Effective mass along ∇y from the ground state's density, in a base-centred orthorhombic lattice with space group Cmcm

In the infinite continuum, H = −∇² + (∇²√ρ)/√ρ has ground state √ρ, where

ρ = 1 − 0.4 C₁ − 0.6 C₂
C₁ = cos x sin y sin z
C₂ = sin 2y sin z

The coordinates are the phases of the reciprocal basis vectors, in which ∇² = ∂x² + 0.75∂y² + 1.25∂z². For small k along ∇y the lowest band is φ|k|². Bound φ = m/m*, which is also a mean-field condensate's superfluid fraction at this density.

Bounds are rounded outwards (lower ones down, upper ones up). Percentages come from the printed numbers.

For periodic u, the state √ρ exp(iκ(y + u)) has energy κ²J, where J = ⟨ρ|∇(y + u)|²⟩ is a mean over the cell. The best u is exact to order κ², so φ = min J/0.75. Subdividing the cell proves 0.1 ≤ ρ ≤ 1.9, so φ ≥ 0.1. By Cauchy–Schwarz, any conserved current also gives a lower bound. A uniform one gives φ ≥ 1/⟨1/ρ⟩ ≥ 0.84, and straight streamlines (Leggett) the mean of each line's harmonic mean, φ ≥ 0.85. At fixed y, ρ averages to 1, so no u(y) improves on φ ≤ 1.

Any u has a residual r = ∇·ρ∇(y + u), and correcting it would lower J by exactly ⟨r (−∇·ρ∇)⁻¹ r⟩. Replacing ρ there by its extremes puts the minimum between J − R/0.1 and J − R/1.9, where R = ⟨r (−∇²)⁻¹ r⟩. These twelve waves are needed, with −∇²f = tf:

wave | t | mean square
f₁ = cos x cos y sin z | 3 | 1/8
f₂ = cos 2y sin z | 4.25 | 1/4
f₃ = cos x sin y | 1.75 | 1/4
f₄ = sin 2y | 3 | 1/2
f₅ = cos x sin y cos 2z | 6.75 | 1/8
f₆ = cos 2x sin 2y | 7 | 1/4
f₇ = cos x sin 3y | 7.75 | 1/4
f₈ = sin 2y cos 2z | 8 | 1/4
f₉ = cos 2x sin 2y cos 2z | 12 | 1/8
f₁₀ = sin 4y | 12 | 1/2
f₁₁ = cos x sin 3y cos 2z | 12.75 | 1/8
f₁₂ = sin 4y cos 2z | 17 | 1/4

∇y·∇C₁ = 0.75 f₁ and ∇y·∇C₂ = 1.5 f₂. So u = 0 has r = −0.3 f₁ − 0.9 f₂ and R = 0.3²×(1/8)/3 + 0.9²×(1/4)/4.25 ≈ 0.05140, giving 0.314 ≤ φ ≤ 0.964, which gains nothing from below. Next vary u in f₁ and f₂.

−∇·(C₁∇f₁) = (3/16) f₄ + (7/16) f₆ − (1/2) f₈ − (3/4) f₉
−∇·(C₂∇f₁) = (1/16) f₃ − (11/16) f₅ + (13/16) f₇ − (23/16) f₁₁
−∇·(C₁∇f₂) = −(3/8) f₃ + f₅ + (9/8) f₇ − (7/4) f₁₁
−∇·(C₂∇f₂) = (3/2) f₁₀ − (17/8) f₁₂

With coefficients c₁ and c₂, J = 0.75 + 0.075 c₁ + 0.45 c₂ + 0.375 c₁² + 1.0625 c₂². Near its minimum, u = −0.1 f₁ − 0.21 f₂ has J ≈ 0.6986 and
r = −0.0075 f₂ + 0.02775 f₃ − 0.0075 f₄ − 0.04275 f₅ − 0.0175 f₆ − 0.14325 f₇ + 0.02 f₈ + 0.03 f₉ − 0.189 f₁₀ + 0.23325 f₁₁ + 0.26775 f₁₂.
Then R ≈ 0.00393 (its largest parts being 38% from f₁₀, 27% from f₁₂ and 17% from f₇), so 0.879 ≤ φ ≤ 0.929. The best u has the symmetry of ∇y·∇ρ, and all such waves up to a cutoff give:

symmetrized waves in u | J/0.75 ≤ | φ ≥ | φ ≤ | width/(1 − φ) | time
5 with t ≤ 4.25 | 0.932 | 0.879 | 0.929 | 66% | 1 ms
11 with t ≤ 8.25 | 0.931 | 0.886 | 0.928 | 55% | 1 ms
25 with t ≤ 16 | 0.928 | 0.906 | 0.927 | 28% | 1 ms
56 with t ≤ 29.25 | 0.9247 | 0.9222 | 0.9246 | 3.2% | 2 ms
125 with t ≤ 51 | 0.92436 | 0.92377 | 0.92433 | 0.74% | 4 ms
276 with t ≤ 91 | 0.924260 | 0.924174 | 0.924256 | 0.11% | 13 ms
611 with t ≤ 158.25 | 0.9242438 | 0.9242369 | 0.9242434 | 0.0086% | 57 ms

So 1.0819660 ≤ m*/m ≤ 1.0819737. Second order in ρ − 1 gives 1 − 0.05140/0.75, which is provably too high, by about 9.5% of 1 − φ. Along ∇x, φ lies in [0.9928, 0.9929], so that direction is lighter. Along ∇z, φ lies in [0.9623, 0.9624], so that direction is lighter.

Changing the modulation gives:

ρ | second order | certified φ
1 − 0.2 C₁ − 0.3 C₂ | 0.9829 | [0.9825, 0.9826]
1 − 0.6 C₂ | 0.9365 | [0.9324, 0.9325]
1 − 0.4 C₁ | 0.9950 | [0.9949, 0.9950]